XY square pyramid of five spins with a staggered mode

With Pauli matrices X, Y, Z, and no cut-off on the quanta, whose energy is the unit,
H = h + a†a + gV(a + a†), g = 0.3,
h = 0.25(X₁X₂ + Y₁Y₂ + X₁X₃ + Y₁Y₃ + X₁X₄ + Y₁Y₄ + X₁X₅ + Y₁Y₅ + X₂X₃ + Y₂Y₃ + X₂X₅ + Y₂Y₅ + X₃X₄ + Y₃Y₄ + X₄X₅ + Y₄Y₅),
V = Z₁ − Z₂ − Z₃ − Z₄ − Z₅.
Enclose the lowest energy E.

Bounds are rounded outwards (lower ones down, upper ones up). Gaps come from the printed numbers.

h has the lowest level −1.436. With |A|² = A†A, dropping |a + gV|² leaves h − 0.09V² ≥ −2.540, where
V² = 5 − 2(Z₁Z₂ + Z₁Z₃ + Z₁Z₄ + Z₁Z₅ − Z₂Z₃ − Z₂Z₄ − Z₂Z₅ − Z₃Z₄ − Z₃Z₅ − Z₄Z₅).
The bound ignores the commutators
C = [h, V] = i(X₁Y₂ − Y₁X₂ + X₁Y₃ − Y₁X₃ + X₁Y₄ − Y₁X₄ + X₁Y₅ − Y₁X₅),
D = [V, C] = −4(X₁X₂ + Y₁Y₂ + X₁X₃ + Y₁Y₃ + X₁X₄ + Y₁Y₄ + X₁X₅ + Y₁Y₅),
C†C = 8 − 2(Z₁Z₂ + Z₁Z₃ + Z₁Z₄ + Z₁Z₅ − X₂X₃ − Y₂Y₃ − X₂X₄ − Y₂Y₄ − X₂X₅ − Y₂Y₅ − X₃X₄ − Y₃Y₄ − X₃X₅ − Y₃Y₅ − X₄X₅ − Y₄Y₅).

Eigenstates have ⟨[H, Va]⟩ = ⟨(C − V)a − gV²⟩ = 0. Adding cg times this and its adjoint turns the square into |a + g(1 − c)V − gcC|², and leaves h − g²[(1 + c²)V² − c(1 − c)D + c²C†C]. Its lowest level, a lower bound on E for any c, is at least −2.521 at c = 0.03, −2.514 at 0.05, −2.510 at 0.1, −2.529 at 0.15 and −2.571 at 0.2 (near the best of eleven values tried, 10 ms in all). For c = 0.1 the operator is
h − 0.0909V² + 0.0081D − 0.0009C†C = −0.4617 + 0.2176(X₁X₂ + Y₁Y₂ + X₁X₃ + Y₁Y₃ + X₁X₄ + Y₁Y₄ + X₁X₅ + Y₁Y₅) + 0.1836(Z₁Z₂ + Z₁Z₃ + Z₁Z₄ + Z₁Z₅) + 0.2482(X₂X₃ + Y₂Y₃ + X₂X₅ + Y₂Y₅ + X₃X₄ + Y₃Y₄ + X₄X₅ + Y₄Y₅) − 0.1818(Z₂Z₃ + Z₂Z₄ + Z₂Z₅ + Z₃Z₄ + Z₃Z₅ + Z₄Z₅) − 0.0018(X₂X₄ + Y₂Y₄ + X₃X₅ + Y₃Y₅).

The adiabatic bound works with the coordinate q = (a + a†)/2 instead. The zero-point energy of an oscillator of frequency κ gives a†a ≥ (1 − κ²)q² − (1 − κ)/2, and what is left can be minimized at each q. The lowest level of h + 0.6qV is concave in q, so it lies above its chords, and its slope is at most 3 in size. At q = 0, ±0.25, …, ±1.75 it is at least −1.437, −1.718, −2.108, −2.571, −3.273, −3.987, −4.708, −5.436. With κ = 0.1 the worst piece is −0.382 − 2.884q + 0.99q² − 0.45, at q ≈ 1.457, so E ≥ −2.933. A finer and wider grid gives −2.932 at κ = 0.1, and a coherent state at q = 1.4375 gives E ≤ −2.460.

Ritz gives −1.765 with 1 quantum, −1.943 with 2, −2.344 with 4 and −2.4701 with 8. From below, E ≥ x if every 32×32 pivot Fₙ = h + n − x − (n + 1)g²VFₙ₊₁⁻¹V is positive, where a completed square shows Fₙ ≥ n/2 for large n. With that and Ritz at 23 quanta, E is in [−2.4721124, −2.4721123] (80 ms). Relative to the shift from h's level (≈ 1.04) the gaps are 6.5% (square), 3.6% (commutator) and 44% (adiabatic).

uncertified means | h | V² | D | C†C
lowest level at c = 0 | −0.46 | 23.14 | 8.56 | 16.00
at c = 0.1 | −0.42 | 23.53 | 7.68 | 16.00
Ritz state, with ⟨a†a⟩ ≈ 2.1 | −0.38 | 23.79 | 6.82 | 16.00

As g varies, with the lower bounds on the left:
g | square | commutator (c) | adiabatic (κ) | E | coherent state
0.075 | −1.443 | −1.443 (0.15) | −1.545 (0.82) | [−1.442, −1.441] | −1.441
0.15 | −1.534 | −1.517 (0.2) | −1.763 (0.65) | [−1.501, −1.500] | −1.484
0.225 | −1.750 | −1.718 (0.15) | −2.052 (0.35) | [−1.690, −1.689] | −1.667
0.3 | −2.540 | −2.510 (0.1) | −2.932 (0.1) | [−2.473, −2.472] | −2.460
0.45 | −5.229 | −5.203 (0.05) | −5.660 (0.05) | [−5.176, −5.175] | −5.170
0.6 | −9.103 | −9.085 (0.03) | −9.563 (0.05) | [−9.067, −9.066] | −9.064